Charge transfer with three strictly correlated electrons on 6 sites of a square lattice

A finite lattice model has three electrons, at most two per site. The sites are A (0,0), B (0,1), C (1,1), D (0,2), E (0,3), F (1,3):

  A
  B C
  D
  E F

The Coulomb pair energy 60/r is rounded to w = 60, 42, 30, 27, 20, 19 at squared distances r² = 1, 2, 4, 5, 9, 10. A pair on one site has w = 90. For 0 ≤ x ≤ 0.85 the mean occupations are ρ = A 0.15, B 0.75, C 0.85 − x, D 1.2 − x, E 0.05 + x, F x. A plan is a mixture of configurations (lists of occupied sites) with these means, and V(x) is the least mean repulsion of any plan.

The pair energies are
   A  B  C  D  E  F
A 90 60 42 30 20 19
B    90 60 60 30 27
C       90 42 27 30
D          90 60 42
E             90 60
F                90

Lower bounds. For a potential u on the sites, let c be the least of repulsion minus summed u over the 50 configurations. Averaging over a plan gives V(x) ≥ c + Σ u_i ρ_i(x), a line of slope u_E + u_F − u_C − u_D. Each u below is optimal at the stated x, and a configuration that attains c is in brackets.
1. At x = 0, u = (9, 57, 33, 69, 21, 0) has c = 114 − 111 = 3 (ACD) and Σuρ = 156 − 81x, so V ≥ 159 − 81x.
2. At x = 0.85, u = (0, 38, 19, 83, 71, 52) has c = 110 − 154 = −44 (ADE) and Σuρ = 147.8 + 21x, so V ≥ 103.8 + 21x.
3. Lines 1 and 2 cross at x ≈ 0.54, where u = (0, 38, 19, 50, 38, 19) has c = 110 − 88 = 22 (ADE) and Σuρ = 106.55 − 12x, so V ≥ 128.55 − 12x.
4. Lines 1 and 3 cross at x ≈ 0.44, where u = (6, 46, 25, 58, 21, 0) has c = 114 − 89 = 25 (ACD) and Σuρ = 127.3 − 62x, so V ≥ 152.3 − 62x.
5. Lines 1 and 4 cross at x ≈ 0.35, where u = (6, 54, 33, 66, 21, 0) has c = 114 − 105 = 9 (ACD) and Σuρ = 149.7 − 78x, so V ≥ 158.7 − 78x.

Upper bounds. At both ends, and wherever the highest line changes, a plan attains it:
x = 0: 0.7 BCD + 0.1 ADD + 0.1 CDD + 0.05 ACD + 0.05 BDE costs 0.7·162 + 0.1·150 + 0.1·174 + 0.05·114 + 0.05·150 = 159.
Lines 1 and 5, x = 0.3/3 = 0.1: 0.5 BCD + 0.15 ACD + 0.15 BDE + 0.1 BDF + 0.1 CDD costs 0.5·162 + 0.15·114 + 0.15·150 + 0.1·129 + 0.1·174 = 150.9.
Lines 5 and 4, x = 6.4/16 = 0.4: 0.4 BDF + 0.2 BCE + 0.15 ACD + 0.15 BDE + 0.1 CDE costs 0.4·129 + 0.2·117 + 0.15·114 + 0.15·150 + 0.1·129 = 127.5.
Lines 4 and 3, x = 23.75/50 = 0.475: 0.475 BDF + 0.275 BCE + 0.15 ADE + 0.1 CDE costs 0.475·129 + 0.275·117 + 0.15·110 + 0.1·129 = 122.85.
Lines 3 and 2, x = 24.75/33 = 0.75: 0.55 BEF + 0.2 BDF + 0.15 ADE + 0.1 CDE costs 0.55·117 + 0.2·129 + 0.15·110 + 0.1·129 = 119.55.
x = 0.85: 0.65 BEF + 0.15 ADE + 0.1 BDF + 0.1 DEF costs 0.65·117 + 0.15·110 + 0.1·129 + 0.1·162 = 121.65.
Mixing neighbouring plans attains it in between, so V is exact throughout. Its greatest sag below its end-to-end chord is 15.28, and relative to that the largest gap was 45% with 2 lines, 11% with 3 and 5.0% with 4.

At a kink two potentials are optimal, so their difference stops a combination of counts n from fluctuating:
x | slope | in every optimal plan
0.1 | −81 → −78 | n(CEF) = 1
0.4 | −78 → −62 | n(AEF) = 1
0.475 | −62 → −12 | 27n(F) + 25n(E) + 2n(AC) = 27, and also n(EF) = 1
0.75 | −12 → 21 | n(DEF) = 2
For any bias b between −62 and −12, V(x) − bx is least at x = 0.475.